9 repelling beads joined by 14 springs

Classical beads a to i move in three dimensions. Each of the springs ab, af, ah, bc, bf, bi, cd, ce, cg, de, di, ef, eh, fg has the energy r²/2, and each of the 36 pairs of beads adds 1/r, r being their distance. Springs can cross. Enclose the lowest energy E₀.

Bounds are rounded outwards (lower ones down, upper ones up), the best c down, and energies in other dimensions up. Gaps come from the printed bounds.

For any w > 0, 1/r ≥ m(w) − wr²/2 with m = (3/2)w^(1/3), and equality at w = 1/r³. Giving each pair a weight w leaves Σ m(w) plus a quadratic form in the positions, with the matrix Ω = L − L(w), where L is the springs' graph Laplacian and L(w) that of the weights. So Ω ⪰ 0 proves E₀ ≥ Σ m(w).

Equal weights. The degrees are 3, 4, 4, 3, 4, 4, 2, 2, 2, and det(λ − L) = λ(λ − 3)(λ³ − 12λ² + 42λ − 39)(λ⁴ − 13λ³ + 58λ² − 103λ + 61). Its lowest nonzero root, 1.2434, must cover the eigenvalue 9w of L(w), so w = 0.1381 (rounded down) and E₀ ≥ 27.91.

Paths. There are 14, 18, 4 pairs at graph distances D = 1, 2, 3. Try w = c/D³. By Cauchy–Schwarz a pair's r² is at most D times the sum of r² along a shortest path, so it loads each spring there by c/D², shared equally among such paths. The loads, divided by c, are
bi eh: 1 + 3/4 + (17/12)/9 = 1.9074
bc ef: 1 + (10/3)/4 + (7/12)/9 = 1.8981
ab de: 1 + 3/4 + 1/9 = 1.8611
cg fg: 1 + (7/3)/4 + 1/9 = 1.6944
ah di: 1 + 2/4 + (13/12)/9 = 1.6204
bf ce: 1 + (7/3)/4 + (1/3)/9 = 1.6204
af cd: 1 + 2/4 + (7/12)/9 = 1.5648
Loads up to 1 keep Ω ⪰ 0, so c ≈ 0.5243. The unrounded c gives m ≈ 1.2095, 0.6048, 0.4032 and E₀ ≥ 29.43. Testing Ω directly allows c = 0.6255, for 31.21.

Free weights. E is convex in the Gram matrix of the beads, so its minimum in 8 dimensions is easy to find, and its unrounded distances give the best w, here rounded down.
pairs | D | r | w | m
ab de | 1 | 1.315 | 0.439 | 1.1400
af cd | 1 | 1.134 | 0.686 | 1.3229
ah di | 1 | 1.217 | 0.555 | 1.2327
bc ef | 1 | 1.320 | 0.434 | 1.1357
bf ce | 1 | 1.162 | 0.637 | 1.2906
bi eh | 1 | 1.343 | 0.412 | 1.1162
cg fg | 1 | 1.247 | 0.515 | 1.2023
ac df | 2 | 2.154 | 0.1 | 0.6962
ae bd | 2 | 1.644 | 0.225 | 0.9123
ag dg | 2 | 2.379 | 0.0742 | 0.6303
ai dh | 2 | 2.458 | 0.0673 | 0.6101
be | 2 | 1.536 | 0.275 | 0.9754
bg eg | 2 | 1.917 | 0.141 | 0.7807
bh ei | 2 | 2.089 | 0.109 | 0.7165
cf | 2 | 1.350 | 0.406 | 1.1107
ch fi | 2 | 2.392 | 0.073 | 0.6269
ci fh | 2 | 1.749 | 0.187 | 0.8578
ad | 3 | 2.492 | 0.0645 | 0.6016
gh gi | 3 | 2.813 | 0.0449 | 0.5331
hi | 3 | 2.866 | 0.0424 | 0.5231
Ω has the diagonal 0.789, 1.328, 0.962, 0.789, 1.328, 0.962, 0.45, 0.509, 0.509, and exact elimination finds only the positive pivots 0.789, 0.929, 0.686, 0.659, 0.174, 0.03, 0.002, 0.002. So E₀ ≥ 32.819. Weights of 14 digits (<0.01 s) give 32.837033, and with the best of 150 descents in 3D,
32.837033 ≤ E₀ ≤ 32.837034.

Relative to the upper bound, the gap is 15% with equal weights, 10% with paths, 5.0% with the best c and under 0.0001% with free weights. The relaxed optimum spans 3 dimensions (numerically), with Σx² = 6.76, 4.92, 2.55 along its principal axes. The best energies found in 1D (43.0029) and in 2D (34.3163) obey the same bound.